A bulk donor with uniaxial chiral spin–orbit coupling

In effective atomic units, H = ½p² + 1.5(σ_xp_x + σ_yp_y) + σ_zp_z − 1/r, with Pauli matrices σ. Enclose E, the lowest level with J_z = L_z + σ_z/2 = 1/2, in the 3D continuum.

Bounds are rounded outwards (lower ones down, upper ones up), and each ε up to which W ≥ 0 is proved is rounded down. Gaps and percentages come from the printed numbers.

Without the attraction, H₀ has the lowest band ½p² − √((1.5p_x)² + (1.5p_y)² + p_z²). Its minimum is at |p| = 1.5, where the energy is E₀ = −1.5²/2 = −1.125.

Absorbing the coupling into a matrix gauge field costs at most (1 + 2.25 + 2.25)/2, so the diamagnetic inequality gives E ≥ −0.5 − 2.75 = −3.25. Giving 0.195p² to the attraction puts its lowest level in this sector, n = 1, at −0.5/0.39. Then the band of H₀ − 0.195p² starts at −1.5²/1.22 = −225/122. Together, E ≥ −3.1264. From above, the trial function e^(−λr) with nℓ, m, spin = 1s, 0, ↑ has ⟨H⟩ = 0.5λ² − λ, and λ = 1 gives E ≤ −0.5.

To prove E ≥ ε, show that H − ε has no negative eigenvalue. For a share t of the kinetic energy, write H − ε = [t(p² + λ²)/2 − 1/r] + W. The bracket is diagonal in the Sturmians, which are Coulomb functions with the common exponent λ and ⟨1/r⟩ = 1, here times i^ℓ. Its entries are tλn − 1, with n = radial nodes + ℓ + 1, so only the first few are negative. If W ≥ 0, then W ≥ WP(PWP)⁻¹PW for any projector P (Aronszajn), and with P on a few Sturmians that leaves a finite matrix. For one function φ, with w = ⟨s, Wφ⟩ on each Sturmian s, the determinant changes sign, so that one negative eigenvalue is lifted, if ⟨φ, Wφ⟩ + Σw²/(tλn − 1) < 0. Sturmians left out of a table have w = 0.

Take t = 0.33, λ = 2.2 and ε = −2.48. Then the band of H₀ − 0.165p² starts at −1.5²/1.34 = −225/134. That is at least ε + tλ²/2 = −1.6814, so W ≥ 0. For the single Sturmian φ with nℓ, m, spin = 1s, 0, ↑,
  Wφ = [1.474/r + 0.06 + 1.5(σ_xp_x + σ_yp_y) + σ_zp_z]φ.
The table has each operator's element between s and φ at λ = 1. By scaling, w is their sum with the weights 0.06/2.2 ≈ 0.027273, 1.5 and 1, plus 1.474 for s = φ.
s (nℓ, m, spin) | overlap | σ_xp_x + σ_yp_y | σ_zp_z | w | tλn − 1 | w²/(tλn − 1)
1s, 0, ↑ | 1 | 0 | 0 | 1.501 | −0.274 | −8.223
2s, 0, ↑ | −√2/2 | 0 | 0 | −0.01928 | 0.452 | 8.2e-4
2p, 1, ↓ | 0 | −1 | 0 | −1.500 | 0.452 | 4.978
2p, 0, ↑ | 0 | 0 | √2/2 | 0.7071 | 0.452 | 1.106
The last column and ⟨φ, Wφ⟩ = 1.501 add up to −0.64 < 0. That lifts the bracket's only negative entry, so E ≥ −2.48.

A mixture φ = Σ c·s does better, at t = 0.29, λ = 2 and ε = −2.26. Then the band of H₀ − 0.145p² starts at −1.5²/1.42 = −225/142. That covers ε + tλ²/2 = −1.68. With ⟨X⟩ for ⟨s, Xφ⟩ at λ = 2,
  w = ⟨s, Wφ⟩ = 1.42·n·c + 0.26⟨1⟩ + 1.5⟨σ_xp_x + σ_yp_y⟩ + ⟨σ_zp_z⟩.
s (nℓ, m, spin) | c | ⟨1⟩ | ⟨σ_xp_x + σ_yp_y⟩ | ⟨σ_zp_z⟩ | w | tλn − 1 | w²/(tλn − 1)
1s, 0, ↑ | 5 | 2.500 | −2.000 | −0.7071 | 4.043 | −0.42 | −38.92
2s, 0, ↑ | 0 | −1.768 | 0 | 0 | −0.4597 | 0.16 | 1.321
2p, 1, ↓ | 2 | 2.000 | −5.000 | 0 | −1.300 | 0.16 | 10.56
2p, 0, ↑ | −1 | −1.0000 | 0 | 3.5355 | 0.4355 | 0.16 | 1.185
3s, 0, ↑ | 0 | 0 | 1.155 | 0.4082 | 2.141 | 0.74 | 6.194
3p, 1, ↓ | 0 | −1.000 | 0 | 0 | −0.2600 | 0.74 | 0.091
3p, 0, ↑ | 0 | 0.5000 | 0 | 0 | 0.1300 | 0.74 | 0.023
3d, 1, ↓ | 0 | 0 | 1.4142 | −2.0000 | 0.1213 | 0.74 | 0.020
3d, 0, ↑ | 0 | 0 | 1.633 | −1.155 | 1.295 | 0.74 | 2.266
Here Σ cw = 17.18 and the last column sums to −17.26. Their total is negative, so E ≥ −2.26.

Now P takes all Sturmians with n ≤ N. The upper bound is Rayleigh–Ritz's in the same shells, with its own λ, and both are checked in interval arithmetic.
N | functions | λ | t | lower | upper | gap/binding | seconds, given λ
1 | 1 | 2.2 | 0.33 | −2.48 | −0.5 | 2.1 | 0.008
2 | 4 | 2.1 | 0.28 | −2.21 | −1.89 | 0.34 | 0.007
3 | 9 | 2.1 | 0.26 | −2.110 | −2.014 | 0.10 | 0.008
5 | 25 | 2.1 | 0.255 | −2.0732 | −2.0681 | 0.0054 | 0.01
7 | 49 | 2.1 | 0.254 | −2.071330 | −2.07108 | 2.6e-4 | 0.02
10 | 100 | 2.1 | 0.254 | −2.07123789 | −2.0712356 | 2.4e-6 | 0.03
14 | 196 | 2.1 | 0.25 | −2.0712370184 | −2.0712370138 | 4.9e-9 | 0.04
The binding energy obeys 0.9462370138 ≤ E₀ − E ≤ 0.9462370184, and relative gaps use its lower end. The earlier lower bounds fall short of the best upper one by 125% (diamagnetic inequality), 112% (shared kinetic energy), 43% (one-function projection) and 20% (mixture).

Perturbation theory from −1/2 adds −2.75 (ℓ = 1) at second order. Its total, −3.25, is below the best lower bound by 125% of the binding energy.

Keeping only the lowest angular momenta, at N = 7 and the same λ, with t searched afresh:
max ℓ | its weight in ψ at N = 14 (uncertified) | lower | upper
0 | 0.5390 | −2.46 | −0.4
1 | 0.4101 | −2.139 | −2.003
2 | 0.0379 | −2.086 | −2.050
3 | 0.0116 | −2.0731 | −2.0690
4 | 0.0011 | −2.07159 | −2.07056

At N = 7 and λ = 2.1, a small t leaves more Sturmians with tλn < 1, and a large t makes W ≥ 0 fail sooner:
t | 1/(tλ) | W ≥ 0 is proved up to ε = | lower
0.03 | 15.9 | −1.2260 | none found
0.06 | 7.94 | −1.3292 | none found
0.1 | 4.76 | −1.4705 | −2.0728
0.254 | 1.87 | −2.0682 | −2.071330
0.5 | 0.952 | −3.3525 | −3.36

The best Ritz function's moments (uncertified), with the first trial's in brackets, are ⟨1/r⟩ ≈ 1.47 (1.00), ⟨r⟩ ≈ 0.962 (1.50), ⟨σ_xp_x + σ_yp_y⟩ ≈ −1.61 (0), ⟨σ_zp_z⟩ ≈ −0.255 (0) and ⟨σ_z⟩ ≈ 0.228 (1.00).

Other levels, bounded the same way:
sector | level | lower | upper | level − E ≥ | ≤
J_z = 3/2 | 1 | −1.61272 | −1.61271 | 0.45851 | 0.45853
J_z = 5/2 | 1 | −1.46480 | −1.46479 | 0.60643 | 0.60645

The sector's lowest level of H + g(σ_xp_x + σ_yp_y) is concave in g, and its slope is the mean ⟨σ_xp_x + σ_yp_y⟩. So the chords between lower bounds at ±g and E ≤ −2.0712370138 enclose that mean.
g | lower at g | lower at −g | mean ≥ | ≤
0.4 | −2.7993713340 | −1.5202615961 | −1.83 | −1.37
0.04 | −2.1364481128 | −2.0077792899 | −1.631 | −1.586
0.005 | −2.0792929750 | −2.0632084551 | −1.6112 | −1.6057